Cutting a C₁₄H₁₄ anion with one hexagon into fragments: lower bounds in the Hubbard model

The neutral parent is C₁₄H₁₄, with the SMILES [CH2]C(=CC=C)c1c([CH2])cccc1C=C. Its 14 carbons, numbered in that order, have one π orbital each, and the 14 bonds are 1–2–3–4–5, 6–7–8, 9–10–11–12–13–14, 2–6, 6–12 and 7–9. The Hamiltonian is H = −t Σ hᵢⱼ + U Σ nᵢ↑nᵢ↓, where hᵢⱼ = Σσ (c†ᵢσ cⱼσ + h.c.) hops along a bond. Here t = 1 and U = 12, so energies are in units of t.

We bound E₀, the lowest energy of this finite lattice model with 15 π electrons, using interacting pieces of at most six atoms.

Bounds are rounded outwards (lower ones down, upper ones up, after a tiny safety margin that can shift even round values). Gaps and percentages come from the printed numbers.

From above, the best determinant found, with Sᶻ = 3/2, gives 8.433 and a matrix-product state of bond dimension 200 gives E₀ ≤ 6.979, with a hopping energy of −7.57. For a lower bound, put xᵢ = nᵢ − 1 and qᵢ = xᵢ²/2. Since Σxᵢ = 1, the on-site terms equal 12Σqᵢ + 6, and any multiple μ(Σxᵢ − 1) can be subtracted. If H is cut into pieces, E₀ is at least the sum of their lowest eigenvalues, each taken over all electron numbers N and spins S (Anderson's bound).

Start with the bonds. Each term is shared equally among those of the 14 pieces that contain it. Here μ = 5.4, which leaves a constant of 11.4. Like pieces share a row.

piece | how many | N, S | energy ≥
−h₁₂ + 12q₁ + 4q₂ − 5.4x₁ − 1.8x₂ | 2 | 3, 1/2 | −0.620
−h₂₃ + 4q₂ + 6q₃ − 1.8x₂ − 2.7x₃ | 4 | 3, 1/2 | −0.752
−h₂₆ + 4(q₂ + q₆) − 1.8(x₂ + x₆) | 3 | 2, 0 | −0.829
−h₃₄ + 6(q₃ + q₄) − 2.7(x₃ + x₄) | 3 | 3, 1/2 | −0.701
−h₄₅ + 6q₄ + 12q₅ − 2.7x₄ − 5.4x₅ | 2 | 3, 1/2 | −0.562

So E₀ ≥ 11.4 − 2×0.620 − 4×0.752 − 3×0.829 − 3×0.701 − 2×0.562 = 1.438. The pieces' ground states disagree: ⟨q₂⟩ is 0.073 in {2, 6} but 0.299 in {1, 2} (the trial state has 0.078). Moving a little of a term to the piece where it contributes the higher energy raises the sum.

The next table tunes the shares, then adds a free-electron piece that spans the whole graph (its minimum is −Σ|one-electron levels|), and then lets overlapping pieces trade terms Sᵢ·Sⱼ, xᵢxⱼ and longer hops that cancel in the sum. Each entry has its own tuned μ. A piece that lies inside a larger one is dropped. A linking piece is a bond that those rings miss, with its neighbours if that makes at most six.

pieces | how many | atoms in each | equal | tuned | free piece | trades | gap/hopping energy | seconds
bonds | 14 | 2 | 2.009 | 2.060 | 2.283 | 2.283 | 62% | 3.3
stars (an atom and its neighbours) | 10 | 3–4 | 5.216 | 5.990 | 5.990 | 6.005 | 13% | 5.4
connected triples | 18 | 3 | 4.624 | 5.237 | 5.237 | 5.257 | 23% | 6.3
hexagons with linking pieces | 6 | 4–6 | 5.738 | 6.452 | 6.452 | 6.531 | 5.9% | 18
connected sets of four | 27 | 4 | 4.627 | 6.134 | 6.134 | 6.200 | 10% | 51
bonds with all their neighbours | 10 | 4–6 | 5.398 | 6.376 | 6.376 | 6.450 | 7.0% | 37

For the hexagons with linking pieces, the three steps remove 58%, 0% and 6% of the equal shares' gap.

Here is a whole certificate on the hexagons with linking pieces, with the shares from the column “tuned” rounded. Here μ = 4.3, which leaves a constant of 10.3. A piece's slack is its mean in the trial state less its bound.

piece | copies | N, S | energy ≥ | slack
−0.45h₁₂ − 0.4h₂₃ − 0.35h₂₆ − 0.15h₃₄ + 5.55q₁ + 4.6q₂ + 3.35q₃ + 0.65q₄ + 1.45q₆ − 2x₁ − 1.65x₂ − 1.05x₃ − 0.25x₄ − 0.55x₆ | 1 | 6, 0 | −0.379 | 0.066
−0.55h₁₂ − 0.4h₂₃ − 0.65h₂₆ − 0.25(h₆₇ + h₆,₁₂) + 6.45q₁ + 6.35q₂ + 2.2q₃ + 4.65q₆ + 0.85q₇ + 1.1q₁₂ − 2.3x₁ − 2.2x₂ − 0.75x₃ − 1.65x₆ − 0.25x₇ − 0.35x₁₂ | 1 | 6, 0 | −0.591 | 0.114
−0.2h₂₃ − 0.85h₃₄ − h₄₅ + 1.05q₂ + 6.45q₃ + 11.35q₄ + 12q₅ − 0.45x₂ − 2.5x₃ − 4.05x₄ − 4.3x₅ | 1 | 4, 0 | −0.545 | 0.061
−0.45h₆₇ − h₇₈ − 0.5h₇₉ + 1.75q₆ + 8.2q₇ + 12q₈ + 2.7q₉ − 0.65x₆ − 3.05x₇ − 4.3x₈ − 1.05x₉ | 1 | 5, 1/2 | −0.557 | 0.086
−0.3h₆₇ − 0.35h₆,₁₂ − 0.5h₇₉ − (h₉,₁₀ + h₁₀,₁₁) − 0.55h₁₁,₁₂ + 2.5q₆ + 2.95q₇ + 9.3q₉ + 12q₁₀ + 9.2q₁₁ + 3.8q₁₂ − 0.9x₆ − x₇ − 3.25x₉ − 4.3x₁₀ − 3.35x₁₁ − 1.4x₁₂ | 1 | 7, 1/2 | −1.016 | 0.128
−0.4h₆,₁₂ − 0.45h₁₁,₁₂ − (h₁₂,₁₃ + h₁₃,₁₄) + 1.65q₆ + 2.8q₁₁ + 7.1q₁₂ + 12(q₁₃ + q₁₄) − 0.55x₆ − 0.95x₁₁ − 2.55x₁₂ − 4.3(x₁₃ + x₁₄) | 1 | 5, 1/2 | −0.783 | 0.094

So E₀ ≥ 10.3 − 0.379 − 0.591 − 0.545 − 0.557 − 1.016 − 0.783 = 6.429. The slacks add up to 0.549, which is this certificate's gap up to rounding, and 23% of that lies in the piece on {6, 7, 9, 10, 11, 12}. The best entry in the table of all the cuts gives 6.531 ≤ E₀ ≤ 6.979.